The order of the low levels of Li₂H₂⁶⁺ (line with spacings R, 2R and R, R = 1.25 bohr)

Two electrons move in the continuum around fixed nuclei: Li(1), Li(2), H(1) and H(2) lie on a line in that order, with spacings R, 2R and R, where R = 1.25. In atomic units Ĥ = h₁ + h₂ + 1/r₁₂, with h = −∇²/2 − 3/r_Li(1) − 3/r_Li(2) − 1/r_H(1) − 1/r_H(2). Energies omit the nuclear repulsion, 1/1.25 + 9/1.25 + 3/2.5 + 2·3/3.75 + 3/5 = 11.4. The point group is C∞v, of whose rotations about the z axis only multiples of 45° are used to sort the states. Levels are numbered 1¹Σ⁺, 2¹Σ⁺, … in each sector. How much of their order can be proved?

Bounds are rounded outwards (lower ones down, upper ones up). Gaps come from the printed numbers.

The states of h below −1.4 are counted by the eigenvalues above 1 of its Birman–Schwinger kernel. Expanding that in 2024 Sturmians, with a bound on the rest, shows that eigenvalue number 32 is at most 0.982, so there are only 31: 11×σ + 6×π + 3×δ + φ. Gaussian orbitals |i⟩ approximate those, and 2×π + 3×σ more allow for correlation. Bounds on their residuals prove h ≥ Σ eᵢ|i⟩⟨i| − 1.4(1 − P), where P projects on all 38. These are the main ones used below, with their radius about the centre of charge, their mean inverse distance from each kind of centre (which shows where they sit) and their e:

orbital | √⟨r²⟩ | ⟨1/r_Li(1)⟩ | ⟨1/r_Li(2)⟩ | ⟨1/r_H(1)⟩ | ⟨1/r_H(2)⟩ | e
1σ | 1.12 | 1.70 | 2.09 | 0.34 | 0.24 | −7.955
2σ | 1.33 | 2.21 | 1.85 | 0.33 | 0.23 | −6.864
1π | 1.53 | 0.86 | 0.92 | 0.32 | 0.23 | −3.781
3σ | 1.75 | 0.48 | 0.76 | 0.78 | 0.44 | −3.442
4σ | 1.9 | 0.84 | 0.83 | 0.37 | 0.26 | −3.100

Without repulsion a configuration has its bare energy, the sum of its e. A state with an electron outside P is only known to lie above −7.955 − 1.4 = −9.355, a ceiling on every bound from these orbitals. Bazley's projection restores part of the repulsion: by Cauchy–Schwarz, 1/r₁₂ is at least the operator that is (Q r₁₂ Q)⁻¹ on a set Q of configurations and 0 elsewhere, so that replacement lowers every level. Here Q holds all 1444 products, and the true Ĥ in the same space gives upper bounds (32 s). Each gap is relative to the level's distance below the one-electron ion at −7.947.

level | leading configuration (uncertified) | its bare energy | lower | upper | gap
1¹Σ⁺ | (1σ)² 94% | −7.955 − 7.955 = −15.910 | −14.707 | −14.637 | 1.0%
1³Σ⁺ | 1σ 2σ over 99% | −7.955 − 6.864 = −14.819 | −14.021 | −13.992 | 0.48%
2¹Σ⁺ | 1σ 2σ 95% | −7.955 − 6.864 = −14.819 | −13.202 | −13.011 | 3.8%
3¹Σ⁺ | (2σ)² 91% | −6.864 − 6.864 = −13.728 | −12.432 | −12.275 | 3.6%
1³Π | 1σ 1π 98% | −7.955 − 3.781 = −11.736 | −10.980 | −10.952 | 0.93%
2³Σ⁺ | 1σ 3σ 88% | −7.955 − 3.442 = −11.397 | −10.912 | −10.897 | 0.51%
4¹Σ⁺ | 1σ 3σ 81% | −7.955 − 3.442 = −11.397 | −10.888 | −10.868 | 0.68%
1¹Π | 1σ 1π 96% | −7.955 − 3.781 = −11.736 | −10.885 | −10.830 | 1.9%
3³Σ⁺ | 1σ 4σ 56% | −7.955 − 3.100 = −11.055 | −10.501 | −10.483 | 0.71%
5¹Σ⁺ | 1σ 4σ 52% | −7.955 − 3.100 = −11.055 | −10.455 | −10.420 | 1.4%
4³Σ⁺ | 1σ 4σ 38% | −7.955 − 3.100 = −11.055 | −10.299 | −10.259 | 1.7%

The same calculation puts every other level at −10.242 or above, so exactly 5·1 + 1·2 + 4·3 + 1·6 = 25 states lie lower, counting each level's spin and spatial degeneracy. The proved order is 1¹Σ⁺ < 1³Σ⁺ < 2¹Σ⁺ < 3¹Σ⁺ < 1³Π < 2³Σ⁺ < {4¹Σ⁺, 1¹Π} < 3³Σ⁺ < 5¹Σ⁺ < 4³Σ⁺, with overlapping enclosures in braces. Repulsion puts 2³Σ⁺ below 1¹Π, although 1σ 3σ starts 0.339 above 1σ 1π.

Separate Temple–Lehmann bounds with correlated Gaussians narrow 1¹Σ⁺ to [−14.6412683, −14.6412129], 1³Σ⁺ to [−13.9933678, −13.9933460] and 1³Π to [−10.956326, −10.955448].

Where one configuration makes up at least half of both a triplet and a singlet of the same symmetry, the best of these enclosures test Hund's rule. The means are those of the pure configuration in each spin:

configuration | levels | ⟨r₁₂⟩ | ⟨1/r₁₂⟩ | singlet − triplet | lower level
1σ 2σ | 1³Σ⁺, 2¹Σ⁺ | 1.35, 0.716 | 0.820, 1.91 | [0.7913460, 0.9823678] | triplet
1σ 1π | 1³Π, 1¹Π | 1.45, 1.31 | 0.807, 0.977 | [0.070448, 0.126326] | triplet
1σ 3σ | 2³Σ⁺, 4¹Σ⁺ | 2.19, 2.16 | 0.566, 0.654 | [0.009, 0.044] | triplet
1σ 4σ | 3³Σ⁺, 5¹Σ⁺ | 1.76, 1.74 | 0.683, 0.787 | [0.028, 0.081] | triplet